Casimir bounds for Mn₉ as a ring of 8 with one edge capped

All 9 sites are Mn²⁺ (s = 5/2). H = Σ J Sᵢ·Sⱼ over 10 bonds (model values, cm⁻¹):
J = 6 on 1–9, 2–9
J = 2 on 1–2, 1–8, 2–3, 3–4, 4–5, 5–6, 6–7, 7–8
Bound E₀, the lowest of its 1.0×10⁷ energies, by splitting H into solvable pieces.

Bounds are rounded outwards (lower ones down, upper ones up). Gaps, the slack and its shares come from the printed numbers.

If H is a sum of pieces, E₀ is at least the sum of their lowest eigenvalues. S(A) sums the spins on the sites A, so S(A)² = Σ s(s+1) + 2Σ Sᵢ·Sⱼ. Two such spins of sizes a and b, coupled to c (written a ⊗ b → c), have S(A)·S(B) = [c(c+1) − a(a+1) − b(b+1)]/2. Images are under (1 2)(3 8)(4 7)(5 6).

Minimizing each bond, E₀ ≥ −8×2×(5/2)×(5/2 + 1) − 2×6×(5/2)×(5/2 + 1) = −245. That would need S₁·S(2,8,9) = −3×8.75 = −26.25, below its minimum −21.25.

A star is a site with some of its neighbours. A linear program shares the couplings among stars:
  S₁·S(2,8,9) ≥ −(5/2)×(15/2 + 1) = −21.25; likewise S₂·S(1,3,9)
  S₃·S(2,4) ≥ −(5/2)×(5 + 1) = −15; likewise S₈·S(1,7)
  S₄·S(3,5) ≥ −(5/2)×(5 + 1) = −15; likewise S₇·S(6,8)
  S₅·S(4,6) ≥ −(5/2)×(5 + 1) = −15; likewise S₆·S(5,7)
  5 S₉·S(1,2) ≥ −5×(5/2)×(5 + 1) = −75
Pairs in several pieces get their full J: 2×1 = 2 on 1–2, 1–8, 3–4, 4–5, 5–6; 5 + 1 = 6 on 1–9 (and pairs equivalent by symmetry). So E₀ ≥ −2×21.25 − 2×15 − 2×15 − 2×15 − 75 = −207.5. No weights do better: ⟨Sᵢ·Sⱼ⟩ = −7.5 on 1–2, 1–9, 2–9; −6.25 on 1–8, 2–3, 4–5, 6–7; −8.75 on 3–4, 5–6, 7–8 obeys all such inequalities at this energy. But it makes S(1,2,9)² = 26.25 + 2×(−3×7.5) = −18.75, below its minimum 0.75.

Adding triangles:
  S₁·S(8,9) ≥ −(5/2)×(5 + 1) = −15; likewise S₂·S(3,9)
  S(1,2,9)² ≥ (1/2)×(3/2) = 0.75
  S₃·S(2,4) ≥ −(5/2)×(5 + 1) = −15; likewise S₈·S(1,7)
  S₄·S(3,5) ≥ −(5/2)×(5 + 1) = −15; likewise S₇·S(6,8)
  S₅·S(4,6) ≥ −(5/2)×(5 + 1) = −15; likewise S₆·S(5,7)
  3 S₉·S(1,2) ≥ −3×(5/2)×(5 + 1) = −45
Pairs in several pieces get their full J: 2×1 = 2 on 1–8, 3–4, 4–5, 5–6; 3 + 2 + 1 = 6 on 1–9 (and pairs equivalent by symmetry). Subtract the squares' s(s+1) terms, 3×8.75 = 26.25. So E₀ ≥ −2×15 + 0.75 − 2×15 − 2×15 − 2×15 − 45 − 26.25 = −190.5.

Any state's mean energy bounds E₀ from above. A collinear state with 3, 5, 7, 9 down frustrates 1–2, 1–8 and gives −2×37.5 − 6×12.5 + 2×12.5 = −125. In a coupled state Sᵢ acts as gᵢS(A) (projection theorem), with g = 1 at first. Joining A to B adds the energy K times the product S(A)·S(B), where K = Σ J gᵢgⱼ over the bonds between them:
  Align S(1,2) to 5: g = 1/2, inner bonds 2×6.25 = 12.5.
  Align S(3,5) to 5: g = 1/2.
  Align S(6,8) to 5: g = 1/2.
  S(1,2) with S₉, 5 ⊗ 5/2 → 5/2: product (8.75 − 30 − 8.75)/2 = −15, K = 2×6×(1/2) = 6, energy −90; g scales by (30 − 15)/8.75 = 12/7 and −5/7.
  S(3,5) with S₄, 5 ⊗ 5/2 → 5/2: product (8.75 − 30 − 8.75)/2 = −15, K = 2×2×(1/2) = 2, energy −30; g scales by (30 − 15)/8.75 = 12/7 and −5/7.
  S(1,2,9) with S(3,4,5), 5/2 ⊗ 5/2 → 3: product (12 − 8.75 − 8.75)/2 = −2.75, K = 2×(6/7)×(6/7) = 72/49, energy −198/49; g scales by 1/2 and 1/2.
  S(1…5,9) with S₇, 3 ⊗ 5/2 → 11/2: product (35.75 − 12 − 8.75)/2 = 7.5, K = 0, energy 0; g scales by (12 + 7.5)/35.75 = 6/11 and 5/11.
  S(1…5,7,9) with S(6,8), 11/2 ⊗ 5 → 1/2: product (0.75 − 35.75 − 30)/2 = −32.5, K = 2×2×(18/77)×(1/2) + 2×2×(5/11)×(1/2) = 106/77, energy −3445/77.
So E₀ ≤ 12.5 − 90 − 30 − 198/49 − 3445/77 < −156.28, with S = 1/2.

method | certified E₀ | relative gap to −171.61
10 bonds | ≥ −245.00 | 43%
+ 15 stars | ≥ −207.50 | 21%
+ 1 triangle | ≥ −190.50 | 11%
+ mixtures of S(A)², S(B)², S(A)·S(B) (0.5 s) | ≥ −176.96 | 3.1%
SDP, ⟨O†O⟩ ≥ 0 for O linear in the spins (20 moments, <0.1 s) | ≥ −200.40 | 17%
SDP, O quadratic (366 moments, 0.3 s) | ≥ −173.17 | 0.91%
collinear | ≤ −125.00 | 27%
coupled | ≤ −156.28 | 8.9%
matrix-product state (80 multiplets kept, S = 1/2, 2 s) | ≤ −171.61 | 0

Uncertified ⟨Sᵢ·Sⱼ⟩, averaged over images, in the matrix-product state (coupled state in brackets): 4.87 (6.25) on 1–2, −6.54 (−2.91) on 1–8, −7.12 (−7.50) on 1–9, −7.19 (−7.44) on 3–4, −6.65 (−7.44) on 4–5, −7.23 (−3.80) on 5–6. The last split's slack, −171.61 + 190.5 = 18.89, divides among its pieces by how far their means in that state (from unrounded correlations) exceed their minima:
piece | mean | minimum | share with images
S(1,2,9)² | 7.5 | 0.75 | 36%
S₁·S(8,9) | −13.65 | −15 | 14%
S₃·S(2,4) | −13.73 | −15 | 13%
S₄·S(3,5) | −13.84 | −15 | 12%
3 S₉·S(1,2) | −42.7 | −45 | 12%
S₅·S(4,6) | −13.87 | −15 | 12%
Rounding makes the shares total 99%.